An infinite flat honeycomb sheet of RbH, with a cell of 8.4 bohr and model ions

The sheet has two axes of 8.4 bohr at 120°, and each cell holds Rb at (1/3, 2/3, 0) and H at (2/3, 1/3, 0), given as two fractions of those axes and a height z in bohr. The atoms are clamped model ions, with Z = 1, r_c = 2.2 for Rb, and Z = 1, r_c = 0 for H (a bare nucleus). They repel as point charges, and attract an electron by −Z[erf(2r/r_c + 2) + erf(2r/r_c − 2)]/2r. Electrons, N = 2 per cell, move in all of three-dimensional space with kinetic energy p²/2 and repulsion 1/r (atomic units). Bound the ground-state energy per cell, e, in the limit of large periodic supercells.

Bounds are rounded outwards (lower ones down, upper ones up). Gaps and percentages come from the printed numbers.

From below. Replace the repulsion by erf(r/s)/r with s = 2.8, which is smaller and has a positive Fourier transform. Its energy then lies above its tangent at any reference charge (Onsager). Neutralize each ion by Gaussian clouds ∝ exp(−r²/w²), with the charges Rb 1 (w = 3); H 0.8 (w = 0.66) + 0.2 (w = 1.1). The electrons become independent, and a cloud of charge q adds q erf(r/√(w² + s²))/r to its ion's potential, which makes it short-ranged:

r | 0.8 | 2 | 3 | 5 | 8
Rb | 0.23 | 0.055 | −0.050 | −0.017 | −0.00073
H | −0.87 | −0.16 | −0.048 | −0.0030 | ≈ 0

The constants per cell are −N/(s√π) = −0.4030 for the electrons' self-energy, −0.2990 for the clouds', and 0.0694 from the leftover repulsions Σqq′ erfc(d/√(w² + w′² + s²))/d between sites at distance d. They come from these pairs, at unrounded d:

pair | d | number per cell | energy
Rb–H | 4.850 | 3 | 0.0621
Rb–Rb | 8.400 | 3 | 0.0069
Rb–H | 9.699 | 3 | 0.0003
others | – | – | 5×10⁻⁵

Neumann walls can only lower the levels, so cut space at a centred slab of thickness 11. Outside it the potential exceeds −0.014, so nothing there lies below the Fermi level, −0.206. Each screened ion's potential is negative from the walls on, so adding its mirror images lowers the potential inside and makes it periodic. Those bands are certified with 3835 cosine and plane waves, where a Schur complement for the others costs 0.011, and on 256 k-points, where concavity in k costs 0.00097. With both allowances they sum to at least −0.4238, and the occupied ones, with all but the farthest waves' part of that complement, are:

band | parity | near k = 0 | sampled range | electrons | energy
1 | even in z | −0.220 | −0.220 to −0.206 | 2 | −0.4217
Concavity, the farthest waves and rounding take off another 0.0021.

From above. Take Bloch orbitals that vanish on the walls (3600 waves, periodic parts frozen around each of 81 k-points). Confining the electric field to the slab can only raise its energy (Thomson), which bounds the electrostatics by an Ewald sum over mirror images, whose cores only repel. The freezing damps exchange at separation r by no more than a factor 1 − (r/36)², and what lies beyond is negative and dropped.

trial state | kinetic | ions and Hartree ≤ | exchange ≤ | e ≤ | time
unpolarized | 0.5779 | −0.8492 | −0.4533 | −0.724 | 24 s

The lower bound depends on the clouds as follows, each with its own s. The sums list the three constants in the order above, and gaps are relative to the trial state's exchange energy.

clouds | s | constants + bands | e ≥ | gap to −0.724, over 0.4533 | time
points (w = 0) | 3.3 | −0.3419 − 0.3419 + 0.0235 − 0.4228 | −1.084 | 79% | 76 s
Rb 1 (w = 3); H 1 (w = 0.88) | 2.8 | −0.4030 − 0.2951 + 0.0706 − 0.4301 | −1.058 | 74% | 72 s
Rb 1 (w = 3); H 0.8 (w = 0.66) + 0.2 (w = 1.1) | 2.8 | −0.4030 − 0.2990 + 0.0694 − 0.4238 | −1.057 | 73% | 66 s

At fixed clouds, s trades two losses, measured here in the best trial state: the dropped repulsion erfc(r/s)/r, mirror images included, and the energy of the density's fluctuations about its mean.

s | dropped repulsion | fluctuations | constants + bands | e ≥
1.3 | 0.0630 | 0.478 | −0.8680 − 0.4628 + 0.0281 − 0.0252 | −1.328
2 | 0.114 | 0.224 | −0.5642 − 0.3688 + 0.0430 − 0.2045 | −1.095
2.8 | 0.169 | 0.113 | −0.4030 − 0.2990 + 0.0694 − 0.4238 | −1.057
3.5 | 0.213 | 0.0689 | −0.3224 − 0.2566 + 0.1005 − 0.5917 | −1.071
4.2 | 0.259 | 0.0449 | −0.2687 − 0.2246 + 0.1386 − 0.7462 | −1.101

The walls can also be moved in. The spreads are the electrons' uncertified rms z.

slab | potential outside ≥ | e ≥ (Neumann) | spread | e ≤ (Dirichlet) | spread
7 | −0.099 | −1.084 | 1.19 | −0.684 | 1.05
9 | −0.037 | −1.061 | 1.16 | −0.716 | 1.22
11 | −0.014 | −1.057 | 1.13 | −0.724 | 1.33

So −1.057 ≤ e ≤ −0.724, a gap of 0.167 per electron. Per cell it is 73% of the trial exchange energy and 46% of the upper bound's size. Narrowing the slab to 7 costs 0.027 below and 0.040 above. At s = 2.8 the two losses make up 50.8% and 33.9% of the gap, and the band sum's allowances 3.6%, which leaves 11.7% for the rest.